The best order of 9 unequal screened charges in a linear harmonic trap

9 classical particles move on the x axis: 2 of kind A (charge q = 1, trap energy x²), 1 of kind B (charge q = 1, trap energy 1.5x²), 5 of kind C (charge q = 1, trap energy 2x²) and 1 of kind D (charge q = 3, trap energy 2x²). A pair at distance r adds qq′ exp(−r)/r. Find the order in the ground state, and enclose its energy E₀.

Bounds, including the cost of other orders, are rounded outwards (lower ones down, upper ones up), and the closest rival's energy down and its slack up. Percentages come from the printed bounds.

Clusters first. Write each trap energy as kx²/2. The k total 31, so Lagrange's identity bounds the trap energy below by Σ_pairs kk′r²/62, and each pair can be minimized alone.
pair | number | energy | best r | minimum
AA | 1 | (2/31)r² + exp(−r)/r | 1.597 | 0.2913
AB | 2 | (3/31)r² + exp(−r)/r | 1.44 | 0.3652
AC | 10 | (4/31)r² + exp(−r)/r | 1.335 | 0.4271
AD | 2 | (4/31)r² + 3 exp(−r)/r | 1.765 | 0.6929
BC | 5 | (6/31)r² + exp(−r)/r | 1.197 | 0.5297
BD | 1 | (6/31)r² + 3 exp(−r)/r | 1.597 | 0.8740
CC | 10 | (8/31)r² + exp(−r)/r | 1.105 | 0.6148
CD | 5 | (8/31)r² + 3 exp(−r)/r | 1.485 | 1.0267
So E₀ ≥ 21.48. The sum of a triple's three such pair energies has the minimum (certified as below) ABA 1.190 (×1), ACA 1.277 (×5), AAD 2.065 (×1), ACB 1.505 (×10), ABD 2.225 (×2), ACC 1.698 (×20), ACD 2.374 (×10), BCC 1.987 (×10), BCD 2.757 (×5), CCC 2.231 (×10), CCD 3.085 (×10). Each pair lies in 7 triples, and dividing the total by 7 gives E₀ ≥ 24.80. The 126 clusters of 4, divided by 21, give 27.48. The 126 clusters of 5, divided by 35, give 29.75.

In a fixed order each pair energy is convex in x′ − x, so it lies above its tangent at trial positions, a constant force qq′ e⁻ʳ(1 + r)/r². The particles then decouple. With G the net force on one from the others, minimizing kx²/2 − Gx gives E ≥ E_trial − Σ (kx − G)²/(2k) for that whole order. Take AACCCCCBD at −1.988, −1.421, −0.933, −0.533, −0.159, 0.209, 0.588, 1.013, 1.772. For each later particle, a row gives the distance, the pair energy and the force on that particle.
A₁ | 0.567, 1.0004, 2.7648 | 1.055, 0.33004, 0.6429 | 1.455, 0.16041, 0.2707 | 1.829, 0.08779, 0.1358 | 2.197, 0.05059, 0.0736 | 2.576, 0.02953, 0.041 | 3.001, 0.01657, 0.0221 | 3.76, 0.01858, 0.0235
A₂ | 0.488, 1.2579, 3.8355 | 0.888, 0.46338, 0.9852 | 1.262, 0.22432, 0.4021 | 1.63, 0.1202, 0.1939 | 2.009, 0.06676, 0.1 | 2.434, 0.03603, 0.0508 | 3.193, 0.03857, 0.0506
C₃ | 0.4, 1.6758, 5.8653 | 0.774, 0.59582, 1.3656 | 1.142, 0.27949, 0.5242 | 1.521, 0.14365, 0.2381 | 1.946, 0.0734, 0.1111 | 2.705, 0.07416, 0.1016
C₄ | 0.374, 1.83951, 6.758 | 0.742, 0.64173, 1.5066 | 1.121, 0.29077, 0.5502 | 1.546, 0.13784, 0.227 | 2.305, 0.12984, 0.1862
C₅ | 0.368, 1.88075, 6.9915 | 0.747, 0.63425, 1.4833 | 1.172, 0.26429, 0.4898 | 1.931, 0.22528, 0.3419
C₆ | 0.379, 1.80619, 6.5719 | 0.804, 0.55664, 1.249 | 1.563, 0.40212, 0.6594
C₇ | 0.425, 1.53828, 5.1578 | 1.184, 0.77547, 1.4304
B₈ | 0.759, 1.85033, 4.2882
particle | G | kx | slack
A₁ | −3.9744 | −3.976 | 6.40×10⁻⁷
A₂ | −2.8533 | −2.842 | 3.19×10⁻⁵
C₃ | −3.7275 | −3.732 | 2.53×10⁻⁶
C₄ | −2.1068 | −2.132 | 7.94×10⁻⁵
C₅ | −0.645 | −0.636 | 1.01×10⁻⁵
C₆ | 0.8095 | 0.836 | 8.78×10⁻⁵
C₇ | 2.3963 | 2.352 | 0.000245
B₈ | 3.0194 | 3.039 | 6.40×10⁻⁵
D₉ | 7.0818 | 7.088 | 4.81×10⁻⁶
The rows' pair energies sum to 1.69391 + 2.20716 + 2.84232 + 3.03969 + 3.00457 + 2.76495 + 2.31375 + 1.85033, and the trap adds 16.92917. The minimum for AACCCCCBD is therefore in [36.64532, 36.64585].

trial for AACCCCCBD | lower | upper | gap/E₀
equal spacing 0.5 from −2.2, matched to the equilibrium | 9 | 40 | 85%
equilibrium rounded to 0.1 | 29.3 | 36.9 | 21%
equilibrium rounded to 0.01 | 36.625 | 36.647 | 0.060%
equilibrium rounded to 0.001 | 36.64532 | 36.64585 | 0.0014%
Measured from the final upper bound, the cluster bounds leave 41%, 32%, 25% and 19%.

The closest rival, AABCCCCCD, taken at −2.043, −1.483, −1.007, −0.594, −0.217, 0.151, 0.527, 0.937, 1.713, has the unbalanced forces −0.001, −0.016, 0.01, 0.006, 0.009, −0.009, 0.005, −0.006, 0.006, so it can't go below its energy less its slack, 36.65083 − 0.00012 = 36.65071. Certifying all 756 orders (up to reflection) at their equilibria, in interval arithmetic, took 2.5 s. The table has the lowest 14 and the highest two.
rank | order | spacings | E, at least
1 | AACCCCCBD | 0.57, 0.49, 0.40, 0.37, 0.37, 0.38, 0.42, 0.76 | 36.645826
2 | AABCCCCCD | 0.56, 0.48, 0.41, 0.38, 0.37, 0.38, 0.41, 0.78 | 36.65082
3 | AACBCCCCD | 0.56, 0.48, 0.39, 0.38, 0.37, 0.38, 0.41, 0.78 | 36.968
4 | AACCCCBCD | 0.57, 0.49, 0.40, 0.37, 0.37, 0.38, 0.40, 0.77 | 36.972
5 | ABCCCCCAD | 0.59, 0.45, 0.39, 0.37, 0.37, 0.38, 0.44, 0.74 | 37.014
6 | AACCBCCCD | 0.56, 0.49, 0.40, 0.37, 0.37, 0.37, 0.41, 0.77 | 37.113
7 | AACCCBCCD | 0.57, 0.49, 0.40, 0.37, 0.37, 0.37, 0.41, 0.77 | 37.114
8 | ABACCCCCD | 0.58, 0.43, 0.41, 0.38, 0.37, 0.38, 0.41, 0.78 | 37.207
9 | ABCCCCCDA | 0.59, 0.45, 0.39, 0.37, 0.37, 0.39, 0.68, 0.80 | 37.364
10 | ACBCCCCAD | 0.60, 0.42, 0.39, 0.37, 0.37, 0.38, 0.44, 0.74 | 37.479
11 | ACCCCCBAD | 0.61, 0.43, 0.38, 0.37, 0.37, 0.39, 0.43, 0.73 | 37.568
12 | ACACCCCBD | 0.60, 0.41, 0.40, 0.37, 0.37, 0.38, 0.42, 0.76 | 37.66
13 | ACCBCCCAD | 0.61, 0.42, 0.38, 0.37, 0.37, 0.38, 0.44, 0.74 | 37.72
14 | ABCCCCACD | 0.59, 0.45, 0.39, 0.37, 0.37, 0.38, 0.39, 0.76 | 37.73
755 | CCBDAACCC | 0.45, 0.38, 0.54, 0.54, 0.35, 0.35, 0.38, 0.45 | 47.36
756 | CCBADACCC | 0.45, 0.37, 0.36, 0.54, 0.53, 0.35, 0.38, 0.45 | 47.42
The first equilibrium's energy is at most 36.645827. So 36.645826 ≤ E₀ ≤ 36.645827, and the ground state is AACCCCCBD. Any inequivalent order costs at least 0.0049 more, about 0.013% of E₀.